Local energies of the interacting cluster chain

Each site n ∈ ℤ has a spin ½, with Pauli matrices Xₙ, Yₙ, Zₙ, and

H = Σₙ [−ZₙXₙ₊₁Zₙ₊₂ − 0.5 Xₙ − 1.5 XₙXₙ₊₁].

Bound the ground-state energy per site, e, by Barta's inequality with Jastrow functions.

Bounds are rounded outwards (lower ones down, upper ones up). Gaps come from the printed bounds.

No pattern of turns by π about z, repeating every one or two sites, makes all off-diagonal elements negative. So replace each by minus its size, which gives an energy e′ ≤ e. The gaps below include e − e′. The ground state is then nonnegative, so for any ψ > 0, e′ is an average of the local energy Hψ/ψ per site over configurations, and at least its minimum.

For ψ = 1 the local energy is −3 on the repeated pattern ↑, −7/3 on ↑↑↓, −2.5 on ↑↑↑↓ and −2 on ↑↑↓↓, and a search of all patterns finds nothing lower than −3.

For ψ = Πₙ u^((1/2) ZₙZₙ₊₂), lowering Zₙ multiplies ψ by u^(−Zₙ₋₂ − Zₙ₊₂); lowering Zₙ and lowering Zₙ₊₁, by u^(−Zₙ₋₂ − Zₙ₋₁ − Zₙ₊₂ − Zₙ₊₃); lowering Zₙ and raising Zₙ₊₁, by u^(−Zₙ₋₂ + Zₙ₋₁ − Zₙ₊₂ + Zₙ₊₃) (with the values before the move).

pattern | local energy | at u = 16/15
↑ | −1.5(u⁻⁴ + u⁻²) | −2.4771
↑↑↓ | −5/6 − 1.5u² | −2.5400
↑↑↑↓ | −1.5 − 0.25u⁻² − 0.75u² | −2.5731
↑↑↓↓ | −0.5u² − 1.5u⁴ | −2.5107

Each piece of the local energy depends on at most six consecutive spins, so a configuration is a path through overlapping words, and the lowest is a cycle. The table shows a few, including the lowest from a search of them all, the pattern ↑↑↑↓, so e ≥ −2.5731.

A matrix-product state of bond dimension 32 gives e ≤ −2.073. Each row below optimizes one factor for every product of z components of its type and of even degree. The factors printed above were simplified, so a row of the same type can do better. A gap is the distance to −2.073 as a fraction of |e| ≈ 2.073.

products | factors | e ≥ | gap | some lowest patterns | time
pairs, distance ≤ 1 | 1 | −3 | 45% | ↑, ↑↓ | 0.01 s
pairs, distance ≤ 2 | 2 | −2.560 | 23% | ↑, ↓, ↑↓ | 0.01 s
pairs, distance ≤ 3 | 3 | −2.560 | 23% | ↑, ↓, ↑↓ | 0.01 s
pairs, distance ≤ 4 | 4 | −2.541 | 23% | ↑↑↓, ↑↓↓↓↓, ↑↑↑↓↓↓ | 0.03 s
pairs, distance ≤ 5 | 5 | −2.541 | 23% | ↑↑↓, ↑↓↓↓↓, ↑↑↑↓↓↓ | 0.04 s
pairs, distance ≤ 6 | 6 | −2.541 | 23% | ↑↑↓, ↑↓↓, ↑↓↓↓↓ | 0.2 s
degree ≤ 4, distance ≤ 5 | 15 | −2.517 | 21% | ↑, ↑↓, ↑↑↓ | 0.2 s
degree ≤ 4, distance ≤ 6 | 26 | −2.517 | 21% | ↑, ↑↓, ↑↑↓↓ | 1 s

So local energies and that state give −2.517 ≤ e ≤ −2.073. The lower bound comes from the optimized factors of the row “degree ≤ 4, distance ≤ 6”, by a separate certificate that is not printed. For comparison, locally translation-invariant density matrices on six spins give e ≥ −2.086 (0.1 s), a gap of 0.013, which is 34 times narrower than the 0.444 of local energies. Altogether, with those density matrices, −2.086 ≤ e ≤ −2.073.